Exactly solvable pieces for the spin-5/2 Heisenberg model on the line graph of the hyperkagome lattice, J = (1, 2/3, 2/3)

Spins 5/2 sit on the infinite line graph of the hyperkagome lattice (a site on each of its bonds, with two sites joined if those bonds meet). Its 3D cell has twelve sites (A1 to A12), and A7(0,0,−1) is A7 shifted by (0,0,−1) cells. Each cell's 36 bonds form three symmetry classes:
class 1, J₁ = 1: A1–A2, A1–A4, A2–A4, A3–A6, A3–A8, A5–A9, A5–A11, A6–A8, A7–A10, A7–A12, A9–A11, A10–A12 (making triangles)
class 2, J₂ = 2/3: A1–A3, A1–A7(0,0,−1), A2–A8, A2–A11, A3–A7, A4–A5, A4–A12(0,0,−1), A5–A12(0,−1,−1), A6–A9(−1,0,0), A6–A10, A8–A11(−1,0,0), A9–A10(0,−1,−1) (making chains)
class 3, J₃ = 2/3: A1–A8, A1–A12(0,0,−1), A2–A3, A2–A5, A3–A10, A4–A7(0,0,−1), A4–A11, A5–A10(0,−1,−1), A6–A7, A6–A11(−1,0,0), A8–A9(−1,0,0), A9–A12(0,−1,−1) (making chains)
H = Σ J Sᵢ·Sⱼ counts each bond once, with ħ = 1. Bound the ground-state energy per site, e.

Decimal bounds are rounded outwards (lower ones down, upper ones up). Gaps and percentages come from the printed numbers.

Let cₖ be the mean of ⟨S·S⟩ over class k. The classes have 1, 1 and 1 bonds per site, so e = c₁ + (2/3)c₂ + (2/3)c₃. An operator inequality on a small piece, averaged over its symmetry copies, constrains c₁, c₂ and c₃ in any state. Minimizing e under such constraints gives a lower bound. A piece's sites are numbered as listed, and a sum of spins shares its letter with its quantum number.

Single bonds allow −35/4 ≤ c₁, c₂, c₃ ≤ 25/4, so e ≥ −245/12, with the optimum c = (−35/4, −35/4, −35/4).

Stars.
(a) On the four-arm star {A1, A2, A3, A4, A7(0,0,−1)}, K = S₂+S₃+S₄+S₅ and T = S₁+K give S₁·K = (1/2)T(T+1) − (1/2)K(K+1) − 35/8, with minimum −55/2 at (K, T) = (10, 15/2) (next −25 at (9, 13/2), then −45/2 at (8, 11/2)). Its bonds 1–2, 1–4 (class 1) and 1–3, 1–5 (class 2) give 2c₁ + 2c₂ ≥ −55/2, which the last optimum's −35 violates.
(b) The four-arm star {A1, A2, A4, A8, A12(0,0,−1)} has the levels of (a). Its bonds 1–2, 1–3 (class 1) and 1–4, 1–5 (class 3) give 2c₁ + 2c₃ ≥ −55/2, which the last optimum's −35 violates.
(c) On the six-arm star {A1, A2, A3, A4, A8, A7(0,0,−1), A12(0,0,−1)}, K = S₂+…+S₇ and T = S₁+K give S₁·K = (1/2)T(T+1) − (1/2)K(K+1) − 35/8, with minimum −40 at (K, T) = (15, 25/2) (next −75/2 at (14, 23/2), then −35 at (13, 21/2)). Its bonds 1–2, 1–4 (class 1), 1–3, 1–6 (class 2) and 1–5, 1–7 (class 3) give 2c₁ + 2c₂ + 2c₃ ≥ −40, which the last optimum's −105/2 violates.
By (a), (b) and (c), e = (1/6)(2c₁ + 2c₂) + (1/6)(2c₁ + 2c₃) + (1/6)(2c₁ + 2c₂ + 2c₃) ≥ −55/12 − 55/12 − 20/3 = −95/6, now at c = (−15/2, −25/4, −25/4).

Simplices.
(d) On the triangle {A1, A2, A4}, T = S₁+S₂+S₃ gives S₁·S₂ + S₁·S₃ + S₂·S₃ = (1/2)T(T+1) − 105/8, with minimum −51/4 at T = 1/2 (next −45/4 at 3/2, then −35/4 at 5/2). Its three bonds of class 1 give 3c₁ ≥ −51/4, which the last optimum's −45/2 violates.
(e) On the tetrahedron {A1, A2, A3, A8}, T = S₁+S₂+S₃+S₄ gives S₁·S₂ + S₁·S₃ + S₁·S₄ + S₂·S₃ + S₂·S₄ + S₃·S₄ = (1/2)T(T+1) − 35/2, with minimum −35/2 at T = 0 (next −33/2 at 1, then −29/2 at 2). Its bonds 1–2, 3–4 (class 1), 1–3, 2–4 (class 2) and 1–4, 2–3 (class 3) give 2c₁ + 2c₂ + 2c₃ ≥ −35/2, which the last optimum's −40 violates.
By (d) and (e), e = (1/9)(3c₁) + (1/3)(2c₁ + 2c₂ + 2c₃) ≥ −17/12 − 35/6 = −29/4, now at c = (−17/4, 3, −15/2).

Complete multipartite pieces gain nothing, as c = (−17/4, 3, −15/2) still satisfies all 5 inequalities kept for these pieces, which aren't listed here.

Pieces with weighted inner bonds.
(f) On the 5-site piece {A1, A2, A4, A3, A8}, K = S₁+S₂, L = S₄+S₅, M = S₃+L and T = K+M give 8K·M + 11S₄·S₅ + 11S₁·S₂ = 4T(T+1) − 4M(M+1) + (11/2)L(L+1) + (3/2)K(K+1) − 385/2, with minimum −451/2 at (K, L, M, T) = (3, 2, 9/2, 3/2) and (4, 2, 9/2, 1/2) (next −449/2 at (4, 3, 11/2, 3/2)). Its bonds 1–2, 1–3, 2–3, 4–5 (class 1), 1–4, 2–5 (class 2) and 1–5, 2–4 (class 3), counted with their weights, give 38c₁ + 16c₂ + 16c₃ ≥ −451/2, which the last optimum's −467/2 violates.
By (e) and (f), e = (7/33)(2c₁ + 2c₂ + 2c₃) + (1/66)(38c₁ + 16c₂ + 16c₃) ≥ −245/66 − 41/12 = −941/132, now at c = (−171/44, 61/44, −25/4).

Trial states give upper bounds.
Point the spins in a plane, with A1 at 0°, A2 at 120°, A3 at 180°, A4 at 240°, A5 at 60°, A6 at 60°, A7 at 240°, A8 at 300°, A9 at 180°, A10 at 0°, A11 at 300°, A12 at 120°, and turn them by 60°, 60° and 60° per cell along the three axes. Then c₁ = (25/4)cos 120°, c₂ = (25/8)cos 60° + (25/8)cos 180° and c₃ = (25/8)cos 60° + (25/8)cos 180°, so e ≤ −125/24 < −5.2083.
Put A3, A4, A8, A10, A11 and A12 down and A1, A2, A5, A6, A7 and A9 up in every cell. Then 8 of 12, 8 of 12 and 8 of 12 bonds are antiparallel, so c = (−25/12, −25/12, −25/12) and e ≤ −175/36 < −4.8611.
On each antiparallel bond, with i up and j down, now apply exp(−2iθ SˣᵢSʸⱼ), and write s = sin θ, u = cos θ. These gates commute, and a partner of spin S shortens a site's mean spin by u^(2S). Summing 2S over a site's partners gives m = 20. With g = uᵐ⁻¹, a gated bond's ⟨S·S⟩ is multiplied by gᵢgⱼ + s(gᵢ + gⱼ), and any other's by u^(2S) for each partner that its ends don't share:
  c₁ = (25/12)u¹⁰ − (25/6)u³⁸ − (25/3)su¹⁹
  c₂ = (25/12)u²⁰ − (25/6)u³⁸ − (25/3)su¹⁹
  c₃ = (25/12)u²⁰ − (25/6)u³⁸ − (25/3)su¹⁹
At s = 0.06, c ≈ (−2.3278, −2.3643, −2.3643) and e ≤ −5.4802.
Or isolate the triangles {A1, A2, A4}, {A3, A6, A8}, {A5, A9, A11} and {A7, A10, A12}, repeated in every cell. Rotation-averaged ground states make all other bonds vanish. On {A1, A2, A4}, the levels are those of (d). So e ≤ (−4 × 51/4)/12 = −17/4 = −4.25.

Each row keeps the pieces above it, except in the last column. Gaps run from the exact fractions above to the −5.4802 of the gated state, relative to its magnitude.
pieces added | inequalities kept for these pieces (the strongest for each left side) | e ≥ | gap | e ≥ from these and single bonds
single bonds | 6 | −20.4167 | 273% | −20.4167
stars | 16 | −15.8334 | 189% | −15.8334
simplices | 2 | −7.2500 | 32% | −7.2500
complete multipartite pieces | 5 | −7.2500 | 32% | −17.0834
pieces with weighted inner bonds | 458 | −7.1288 | 30% | −7.1288
The last column also rests on:
  2c₁ + 2c₂ + 2c₃ ≥ −85/2, from equal weights on the complete bipartite graph of 2 + 3 sites {A1, A2, A3, A4, A8}
  12c₁ + 12c₂ + 12c₃ ≥ −105, from weights 7 (2–3, 2–4, 3–4) and 5 (1–2, 1–3, 1–4) on the tetrahedron {A1, A2, A3, A8}
  for complete multipartite pieces, e = (1/3)c₁ + (1/3)(2c₁ + 2c₂ + 2c₃) ≥ −35/12 − 85/6 = −205/12
  for pieces with weighted inner bonds, e = (7/198)(12c₁ + 12c₂ + 12c₃) + (1/66)(38c₁ + 16c₂ + 16c₃) ≥ −245/66 − 41/12 = −941/132
Of the inequalities kept in all rows together, 473 aren't printed above, as no bound in the table needs them.

So −7.1288 ≤ e ≤ −5.4802. The gated state leaves slack 3.3872 in (e) and 61.3860 in (f). Multiplied by 7/33 and 1/66, that is 44% and 56% of the gap of 1.6486. With e ≤ −5.4802, single bonds and the lettered inequalities force −4.250 ≤ c₁ ≤ 1.060.

Varying J₃ alone also uses:
  2c₃ ≥ −15, from equal weights on the two-arm star {A1, A8, A12(0,0,−1)}
  17c₁ + 12c₂ ≥ −595/4, from weights 6 (1–2, 1–3, 1–4, 1–5) and 5 (4–5) on the 5-site piece {A1, A3, A7(0,0,−1), A2, A4}
  17c₁ + 12c₃ ≥ −595/4, from weights 6 (1–2, 1–3, 1–4, 1–5) and 5 (4–5) on the 5-site piece {A1, A8, A12(0,0,−1), A2, A4}
  12c₁ + 19c₂ + 12c₃ ≥ −595/4, from weights 7 (1–2, 1–3, 1–4, 1–5) and 5 (3–4, 3–5, 4–5) on the 5-site piece {A1, A7(0,0,−1), A2, A3, A8}
  12c₁ + 12c₂ + 19c₃ ≥ −595/4, from weights 7 (1–2, 1–3, 1–4, 1–5) and 5 (3–4, 3–5, 4–5) on the 5-site piece {A1, A12(0,0,−1), A2, A3, A8}
The bound is then a broken line:
J₃ | optimal c | e ≥
0 to 4/69 | (−17/4, −51/8, 19/8) | −17/2 + (19/8)J₃
4/69 to 144/265 | (−5143/1268, −2108/317, 11103/5072) | −32293/3804 + (11103/5072)J₃
144/265 to 2/3 | (−171/44, −25/4, 61/44) | −1063/132 + (61/44)J₃
2/3 to 181/198 | (−171/44, 61/44, −25/4) | −391/132 − (25/4)J₃
181/198 to 395/306 | (−5143/1268, 11103/5072, −2108/317) | −6585/2536 − (2108/317)J₃
395/306 to 2 | (−235/68, 2395/816, −15/2) | −1835/1224 − (15/2)J₃